Rydberg blockade on a 10-site patch of the triangular lattice, at detuning Δ = 0

10 atoms sit on a triangular grid of spacing 1 (dots are empty):
   .   1   .
 2   3   4   5
   6   7   8
 .   9  10   .
A radius of 1.3 blockades 18 pairs: 1–3, 1–4, 2–3, 2–6, 3–4, 3–6, 3–7, 4–5, 4–7, 4–8, 5–8, 6–7, 6–9, 7–8, 7–9, 7–10, 8–10, 9–10. No such pair may be doubly excited. In units of half the Rabi frequency, H = −Σ σˣᵢ − Δk on the allowed configurations, where k counts excited atoms and Δ = 0. Bound the lowest energy E₀.

Bounds, including those on Hψ/ψ, ⟨k⟩ and the cliques' levels, are rounded outwards (lower ones down, upper ones up). Widths come from the printed bounds.

Keeping the blockade only inside the cliques {1}, {2,3,6}, {4,5,8}, {7,9,10} enlarges the space, which can only lower the energy. Each clique is then a superatom whose drive grows as √size, with lowest level −√3 > −1.733 and −√1 = −1, so E₀ ≥ −3×1.733 − 1 = −6.199.

Off-diagonal elements are ≤ 0, so E₀ ≥ min Hψ/ψ for any ψ > 0 (Barta). The N(k) configurations with k excitations leave at most F(k) atoms free to be excited. Take ψ = 0.65ᵏ. Then Hψ/ψ (last column) is lowest for an excited set that leaves the most free:
k | N | such a set | its free atoms | F | −k/0.65 − 0.65F ≥
0 | 1 | {} | {1…10} | 10 | −6.5
1 | 10 | {1} | {2,5…10} | 7 | −6.09
2 | 27 | {1,2} | {5,7,8,9,10} | 5 | −6.33
3 | 23 | {1,2,5} | {7,9,10} | 3 | −6.57
4 | 5 | {1,2,5,7} | {} | 0 | −6.16
So this ψ gives E₀ ≥ −6.57. From above, ψ = 0.6ᵏ weights the rows by N×0.36ᵏ ≈ 1, 3.60, 3.50, 1.07, 0.0840. The unrounded weights give ⟨k⟩ ≥ 1.529, so E₀ ≤ −(2/0.6)⟨k⟩ ≤ −5.09.

Now let ψ be any function of k. Barta gives E₀ ≥ −6.33 if every ratio r(k) = ψ(k+1)/ψ(k) has F(k)r(k) ≤ 6.33 − k/r(k−1). Rounding each down:
  r(0) = 6.33/10 → 0.633
  r(1) = (6.33 − 1/0.633)/7 → 0.678603
  r(2) = (6.33 − 2/0.678603)/5 → 0.676553
  r(3) = (6.33 − 3/0.676553)/3 → 0.631919
and finally 6.33 − 4/0.631919 ≈ 0.000075 ≥ 0. This is a tridiagonal eigenproblem with squared off-diagonals (k+1)F(k) = 10, 14, 15, 12. Rayleigh's upper bound replaces F(k) by its mean (k+1)N(k+1)/N(k), giving 10, 2²×27/10 ≈ 10.8, 3²×23/27 ≈ 7.67, 4²×5/23 ≈ 3.48.

Or each excited atom brings its own factor:
atoms | neighbours | factor | true occupation ≈
1 | 1: {3,4} | 0.84 | 0.37
2, 5 | 2: {3,6} | 0.7 | 0.32
9, 10 | 9: {6,7,10} | 0.6 | 0.18
6, 8 | 6: {2,3,7,9} | 0.6 | 0.09
3, 4 | 3: {1,2,4,6,7} | 0.38 | 0.04
7 | 7: {3,4,6,8,9,10} | 0.53 | 0.07
Of the 66 configurations, none is worse than the first of these three:
  {3,8,9} excited, none free: −1/0.38 − 2/0.6 ≥ −5.965
  {1,2,8,9} excited, none free: −1/0.84 − 1/0.7 − 2/0.6 ≥ −5.953
  {1,2,5,7} excited, none free: −1/0.84 − 2/0.7 − 1/0.53 ≥ −5.935
So E₀ ≥ −5.965, against −6.57 with one factor.

Barta's and Rayleigh's bounds, each optimized separately, with parameters counted after symmetry and widths relative to the 5.3193 that driving provably gains:
  ψ(k), from the two tridiagonal eigenvalues (4 parameters): [−6.3300, −5.1257], 23%
  a factor per excited atom (6 parameters): [−5.9405, −5.3032], 12%
  × a function of k (9 parameters): [−5.5915, −5.3082], 5.3%
  × a factor per free atom (13 parameters): [−5.3683, −5.3188], 0.93%
  × pair factors at distance 2 in the blockade graph (22 parameters): [−5.3483, −5.3190], 0.55%
  eigenvector (all 66 configurations): [−5.3194, −5.3193]

Elsewhere ψ(k) gives [−2.17, −2.04] at Δ = −4, [−11.70, −9.78] at Δ = 2 and [−80.60, −80.17] at Δ = 20. For large Δ the ends approach −4Δ − 12/Δ and −4Δ − 3.48/Δ.